Ising model on the ruby lattice, with J₁, J₂ and J₃

The infinite ruby lattice has sites (−1,−1), (2,−1), (1,1), (3,1), (−1,2), (1,3), repeated with periods (5,0) and (0,5), with metric R² = x² + xy + y². Each site has a spin σ = ±1, and H = Σ J σᵢσⱼ, counting each pair once, with couplings labelled by symmetry class.

class | R² | example | pairs per site
1 | 3 | (2,−1) to (1,1) | 1
2 | 4 | (1,1) to (3,1) | 1
3 | 7 | (4,−1) to (1,1) | 1

Bound the ground-state energy per site, E₀, for (J₁, J₂, J₃) = (−4, −1, 3), (20, 18, −21) and (3, 2, 1).

With spatial averages C = ⟨σᵢσⱼ⟩, the energy per site is E = J₁C₁ + J₂C₂ + J₃C₃. An inequality that holds in every state of a small cluster can be averaged over all the cluster's symmetry images. That makes it a linear constraint on these moments in any configuration, periodic or not. Below, a, b, c, … are the values on a cluster's sites, in order, and brackets give the classes of their pairs. Each step adds a constraint that the last optimum violates, and minimizes E again. The steps were picked from a wider search, with the final certificate known.

For (−4, −1, 3), E = −4C₁ − C₂ + 3C₃. Term by term, E ≥ −8 at the moments (C₁, C₂, C₃) = (1, 1, −1).
On the right triangle a (2,−1), b (1,1), c (3,1) [ab in class 1; bc in 2; ac in 3], ⟨(a−b+c)²⟩ = 3 − 2C₁ − 2C₂ + 2C₃ ≥ 1, as the sum is odd, so L₁ = 1 − C₁ − C₂ + C₃ ≥ 0. It was −2 at the last optimum; now linear programming gives E ≥ −6 at (1, −1, −1).
On the equilateral triangle a (1,1), b (3,1), c (1,3) [all pairs in class 2], (a+b+c)² ≥ 1 gives L₂ = 1 + 3C₂ ≥ 0. It was −2; now E ≥ −14/3 at (1, −1/3, −1/3).
The certificate is E + 14/3 = 3L₁ + (2/3)L₂ + (1 − C₁), in which no term is negative. From above, a search of periodic cells suggests σ = −1 only where y ≡ 1, 2, 8, 9 mod 10 (12-site cell). Per cell 0 of 12, 8 of 12 and 8 of 12 pairs are antiparallel, which matches the optimum, so E₀ = −14/3.
Relative to the ordering energy (a uniformly random configuration’s energy minus this one’s), 14/3, the gap went 71%, 29%, 0, and dropping one constraint reopens it to 71% (L₁) or 29% (L₂). For general couplings the multipliers are J₃ on L₁, (J₂ + J₃)/3 on L₂ and −J₁ − J₃ on (1 − C₁). Varying J₃ alone, the proof holds for 1 ≤ J₃ ≤ 4. Below 1 the structure is beaten by σ = +1 everywhere, with moments (1, 1, 1).

For (20, 18, −21), E = 20C₁ + 18C₂ − 21C₃. With L₁ and L₂, E ≥ −47 at (−1, −1/3, 1).
On the sites of L₁, (a+b−c)² ≥ 1 gives L₃ = 1 + C₁ − C₂ − C₃ ≥ 0. It was −2/3; now E ≥ −101/3 at (−1/3, −1/3, 1).
The certificate is E + 101/3 = (38/3)L₂ + 20L₃ + (1 − C₃). Take σ = −1 only where x + y ≡ 2, 3 mod 5 (6-site cell). Per cell 4 of 6, 4 of 6 and 0 of 6 pairs are antiparallel, which matches the optimum, so E₀ = −101/3.
Relative to the ordering energy, 101/3, the gap went 40%, 0, and dropping one constraint reopens it to 75% (L₂) or 40% (L₃). As C₁ = −1/3 + (1/3)L₂ + L₃ − (1 − C₃), any configuration within ε of E₀ has −1/3 − ε ≤ C₁ ≤ −1/3 + (1/20)ε.

For (3, 2, 1), E = 3C₁ + 2C₂ + C₃. With L₁ to L₃, E ≥ −14/3 at (−1, −1/3, −1).
On the sites of L₁, (a+b+c)² ≥ 1 gives L₄ = 1 + C₁ + C₂ + C₃ ≥ 0. It was −4/3; now E ≥ −10/3 at (−1, −1/3, 1/3).
The certificate is E + 10/3 = (1/3)L₂ + L₄ + 2(1 + C₁). Take σ = −1 only where y ≡ 1, 4, 7, 8 mod 10 (12-site cell). Per cell 12 of 12, 8 of 12 and 4 of 12 pairs are antiparallel, which matches the optimum, so E₀ = −10/3.
Relative to the ordering energy, 10/3, the gap went 40%, 0, and dropping one constraint reopens it to 20% (L₂) or 40% (L₄). For general couplings the multipliers are (J₂ − J₃)/3 on L₂, J₃ on L₄ and J₁ − J₃ on (1 + C₁). Varying J₂ alone, the proof holds for J₂ ≥ 1. Below 1 the structure is beaten by σ = −1 only where x ≡ 2, 4 mod 5 (6-site cell), with moments (−1, 1, −1).

The searches whose results were kept took 0.4 s.